Is Seidl's plan optimal for three particles with a Gaussian repulsion?

On a continuous line, the unit cells from x = 0 to 6 have constant densities ρ = A 0.25, B 0.5, C 0.75, D 0.75, E 0.5, F 0.25. Pairs at distance d repel with w = exp(−d²/9). V is the least mean repulsion of any plan, a joint distribution of the 3 positions with density ρ.

Bounds on V are rounded outwards (lower ones down, upper ones up), and percentages come from the printed numbers. Numbers after “at least” are rounded down, and those after “within” up, as is the constant κ.

With ∫xρ = 9 and ∫x²ρ = 33.00, the mean d² of a pair is at most (33.00 − 81/3) = 6.00, which would need a fixed centre of mass. As w is falling and convex in d², V ≥ 1.540.

The running totals of ρ are 0.25, 0.75, 1.5, 2.25, 2.75, 3. Seidl's plan puts particles where they reach t, t + 1 and t + 2, for t uniform in (0, 1), moving linearly through
t | positions | repulsion, at the unrounded positions
0 | 0, 2.33, 3.67 | 1.591
0.25 | 1, 2.67, 4 | 1.923
0.5 | 1.5, 3, 4.5 | 1.925
0.75 | 2, 3.33, 5 | 1.923
1 | 2.33, 3.67, 6 | 1.591
Integrating over t gives V ≤ 1.839515. The plan would be optimal if w were convex in d, but w is concave below d ≈ 2.12. The tangent at d = 3.37 stays under w down to 0, and using it on that stretch makes w convex and gives V ≥ 1.650437. The two differ because neighbours come within 1.34.

A plan on cell centres becomes a continuous one, with the same distances, when all particles slide together across their cells. This one gives V ≤ 1.820:
probability | cells | d | repulsion, rounded
0.25 | ADD | 3, 3, 0 | 0.368 + 0.368 + 1.000 = 1.736
0.25 | BCE | 1, 3, 2 | 0.895 + 0.368 + 0.641 = 1.904
0.25 | BDE | 2, 3, 1 | 0.641 + 0.368 + 0.895 = 1.904
0.25 | CCF | 0, 3, 3 | 1.000 + 0.368 + 0.368 = 1.736

For a lower bound, take any plan and round each coordinate up or down at random, independently and without bias, to a mesh of spacing h. That adds a variance of h²/6 on average, so if w″ ≤ κ the repulsion rises by at most κh²/6 for each pair, or κh²/2 in all. Here w″ peaks at d² = 13.5, and κ = 0.0992 suffices. Whatever the plan, each cell's weight goes equally to its ends, giving node occupations m. So for any potential u on the nodes, the rounded plan costs at least the mesh bound, Σmu + min(repulsion − Σu), minimized over all their configurations. For h = 1, with an optimal u rounded:
x = 0, 1, 2, 3, 4, 5, 6: m = 0.125, 0.375, 0.625, 0.75, 0.625, 0.375, 0.125; u = 0, 0.472, 0.925, 1.093, 0.925, 0.472, 0
Rounded down, Σmu is 2.33 and the minimum is −0.5863, with particles at 0, 3 and 4.

Finer meshes, with upper bounds from sliding plans across cells of side h (the best of which stands for V in gap/V), give
h | nodes | mesh bound | κh²/2, rounded up | V ≥ | V ≤ | gap/V | time
1 | 7 | 1.743 | 0.050 | 1.693 | 1.820 | 7.1% | 0.01 s
1/2 | 13 | 1.766 | 0.013 | 1.753 | 1.786 | 1.9% | <0.01 s
1/4 | 25 | 1.7745 | 0.0031 | 1.7714 | 1.7795 | 0.46% | 0.02 s
1/8 | 49 | 1.77656 | 0.00078 | 1.77578 | 1.77779 | 0.11% | 0.05 s
1/16 | 97 | 1.77704 | 0.00020 | 1.77684 | 1.77736 | 0.029% | 0.2 s
1/32 | 193 | 1.777170 | 0.000049 | 1.777121 | 1.777248 | 0.0071% | 1 s

In the finest mesh plan, particles can coincide, and the centre of mass has variance 0.095, against 0.31 in Seidl's. A particle's mean distance to its nearest neighbour, by its cell, is (uncertified)
cell | A | B | C | D | E | F
Seidl's plan | 2.00 | 1.50 | 1.36 | 1.36 | 1.50 | 2.00
mesh plan | 2.97 | 1.50 | 0.59 | 0.59 | 1.50 | 2.97

The best of these bounds are 1.777121 ≤ V ≤ 1.777248, so Seidl's plan is too high by at least 3.5%. Changing the range in w = exp(−d²/s), and taking the better of the mesh h = 1/16 and the bounds from Seidl's plan:
s | V ≥ | V ≤ | Seidl's plan | which is
1 | 0.2049 | 0.2050 | 0.2050 | optimal, as the tangent at d = 1.13 leaves w unchanged at all its distances
4 | 1.153389 | 1.154209 | 1.161255 | too high by at least 0.61%
25 | 2.4207 | 2.4210 | 2.4744 | too high by at least 2.2%
81 | 2.79442 | 2.79454 | 2.82055 | too high by at least 0.93%